Casimir inequalities for the spin-(3/2, ½, ½) Heisenberg chain of edge-sharing pentagons

Each cell n ∈ ℤ has spins aₙ, bₙ and cₙ of lengths 3/2, ½ and ½ (ħ = 1), and

H = Σₙ [2 (aₙ·bₙ₊₁ + aₙ·bₙ) + 3 (bₙ·cₙ + cₙ·aₙ₊₁)].

Bound the ground-state energy per cell, e, in exact rationals by adding angular momenta.

Bounds and percentage ranges are rounded outwards (lower ends down, upper ends up), but a fraction's decimal after ≈ is rounded to the nearest. The gap and percentages come from the printed bounds.

Averaged over n, let x = ⟨aₙ·bₙ₊₁⟩, y = ⟨bₙ·cₙ⟩, z = ⟨cₙ·aₙ₊₁⟩ and u = ⟨aₙ·bₙ⟩, so that e = 2x + 3y + 3z + 2u. A block here is two groups of spins, with one coupling inside each and one between them. The pairs in a group of total length A add up to [A(A + 1) − Σs(s + 1)]/2, and groups of lengths A ≥ B have a scalar product in [−B(A + 1), AB]. A block's lowest level is a linear inequality on the means, and a linear program combines these.

Single bonds give x ≥ −5/4, y ≥ −3/4, z ≥ −5/4 and u ≥ −5/4, so e ≥ −5/2 − 9/4 − 15/4 − 5/2 = −11.

Blocks of three spins:
- b₂·(a₁ + a₂) ≥ −½×(3 + 1), so x + u ≥ −2 (the last optimum had −5/2).
- c₁·(b₁ + a₂) ≥ −½×(2 + 1), so y + z ≥ −3/2 (was −2).
Then e = 2(x + u) + 3(y + z) ≥ −4 − 9/2 = −17/2 = −8.5. An optimal point is x = −5/4, y = −1/4, z = −5/4, u = −3/4. Such blocks of four, five or six gain nothing in x, y, z and u alone.

Bring in the uncoupled p = ⟨bₙ·aₙ₊₁⟩ and q = ⟨aₙ·aₙ₊₁⟩, which must cancel in the end:
- With a₁ + a₂ of length 0, 1, 2 or 3, 6 b₂·(a₁ + a₂) + a₁·a₂ is at least 0 − 15/4 = −15/4, −6 − 11/4 = −35/4, −9 − 3/4 = −39/4 or −12 + 9/4 = −39/4, so 6x + 6u + q ≥ −39/4.
- With b₁ + a₂ of length 1 or 2, 4 c₁·(b₁ + a₂) + b₁·a₂ is at least −4 − 5/4 = −21/4 or −6 + 3/4 = −21/4, so 4y + 4z + p ≥ −21/4.
- With a₁ + b₁ of length 1 or 2, −4 a₂·(a₁ + b₁) + 3 a₁·b₁ is at least −6 − 15/4 = −39/4 or −12 + 9/4 = −39/4, so 3u − 4p − 4q ≥ −39/4.
Then e = (2/9)x + (8/27)(6x + 6u + q) + (49/27)(y + z) + (8/27)(4y + 4z + p) + (2/27)(3u − 4p − 4q) ≥ −5/18 − 26/9 − 49/18 − 14/9 − 13/18 = −49/6 ≈ −8.1667. An optimal point is x = −5/4, y = −1/4, z = −5/4, u = −7/12, p = 3/4, q = 5/4.

Bring in the uncoupled r = ⟨bₙ·bₙ₊₁⟩, which must cancel in the end:
- With b₁ + b₂ of length 0 or 1, 2 a₁·(b₁ + b₂) + 5 b₁·b₂ is at least 0 − 15/4 = −15/4 or −5 + 5/4 = −15/4, so 2x + 2u + 5r ≥ −15/4.
- With a₁ + b₁ + b₂ of length ½, 3/2 or 5/2, −a₂·(a₁ + b₁ + b₂) + a₁·b₁ + a₁·b₂ + b₁·b₂ is at least −3/4 − 9/4 = −3, −9/4 − 3/4 = −3 or −15/4 + 7/4 = −2, so x − p − q + r ≥ −3.
- With a₂ + b₂ of length 1 or 2, −4 b₁·(a₂ + b₂) + a₂·b₂ is at least −2 − 5/4 = −13/4 or −4 + 3/4 = −13/4, so u − 4p − 4r ≥ −13/4.
Then e = (229/808)(6x + 6u + q) + (45/808)(2x + 2u + 5r) + (19/101)(x − p − q + r) + (3/4)(4y + 4z + p) + (77/3232)(3u − 4p − 4q) + (377/3232)(u − 4p − 4r) ≥ −8931/3232 − 675/3232 − 57/101 − 63/16 − 3003/12928 − 4901/12928 = −6533/808 ≈ −8.0854. An optimal point is x = −443/404, y = −163/404, z = −865/808, u = −297/404, p = 261/404, q = 501/404, r = −7/404.

All two-group blocks of up to six among nine consecutive spins (ordered a₁, b₁, c₁, a₂, …), with 24 unknowns, give e ≥ −7.7910 from 19 inequalities, a separate certificate that is not printed. The uncoupled p, q and r were picked with hindsight, by trying subsets of the means in this program's certificate.

From above, take products of blocks in which two groups at full length are coupled to their least total spin. The projection theorem gives the moments, and a bond between blocks has their product. Periods of 1, 2 and 3 cells were searched.
- Single spins, repeated every cell: point a₁ up and b₁, c₁ down. Then x = −3/4, y = 1/4, z = −3/4 and u = −3/4, so e ≤ −9/2 = −4.5.
- Pairs, repeated every cell: couple a₂ with c₁ to total spin 1, pointing up, so that ⟨c₁·a₂⟩ = −5/4, ⟨aᶻ₂⟩ = 5/4 and ⟨cᶻ₁⟩ = −1/4; point b₁ down. Then x = −5/8, y = 1/8, z = −5/4 and u = −5/8, so e ≤ −47/8 = −5.875.
- Up to five spins, repeated every cell: couple a₂ with c₁ + b₂ (spin 1) to total spin ½, pointing up, so that, for example, ⟨c₁·a₂⟩ = −5/4, ⟨aᶻ₂⟩ = 5/6 and ⟨cᶻ₁⟩ = −1/6. Then x = −5/36, y = 1/36, z = −5/4 and u = −5/4, so e ≤ −58/9 ≈ −6.4444.

Numerically, locally translation-invariant density matrices on 9 spins certify e ≥ −7.391 (1 s for the best cluster tried), and a matrix-product state of bond dimension 32 certifies e ≤ −7.313 (1 s). The gap between the rational bounds −7.7910 (from all two-group blocks) and −58/9 is 1.35, about 18% of |e| ≈ 7.313. By the numerical bounds, the rational lower bound's own error is 29 to 36% of that gap.

The matrix-product state has x = −0.927, y = −0.042, z = −1.221, u = −0.835, p = −0.111, q = 1.158 and r = 0.134 (uncertified). Its excess over −6533/808 is the sum of each inequality's slack times its multiplier:

inequality | slack | multiplier | product
6x + 6u + q ≥ −39/4 | 0.336 | 229/808 | 0.095
2x + 2u + 5r ≥ −15/4 | 0.896 | 45/808 | 0.050
x − p − q + r ≥ −3 | 1.160 | 19/101 | 0.218
4y + 4z + p ≥ −21/4 | 0.087 | 3/4 | 0.065
3u − 4p − 4q ≥ −39/4 | 3.057 | 77/3232 | 0.073
u − 4p − 4r ≥ −13/4 | 2.323 | 377/3232 | 0.271

These products, from the rounded means, add up to 0.772.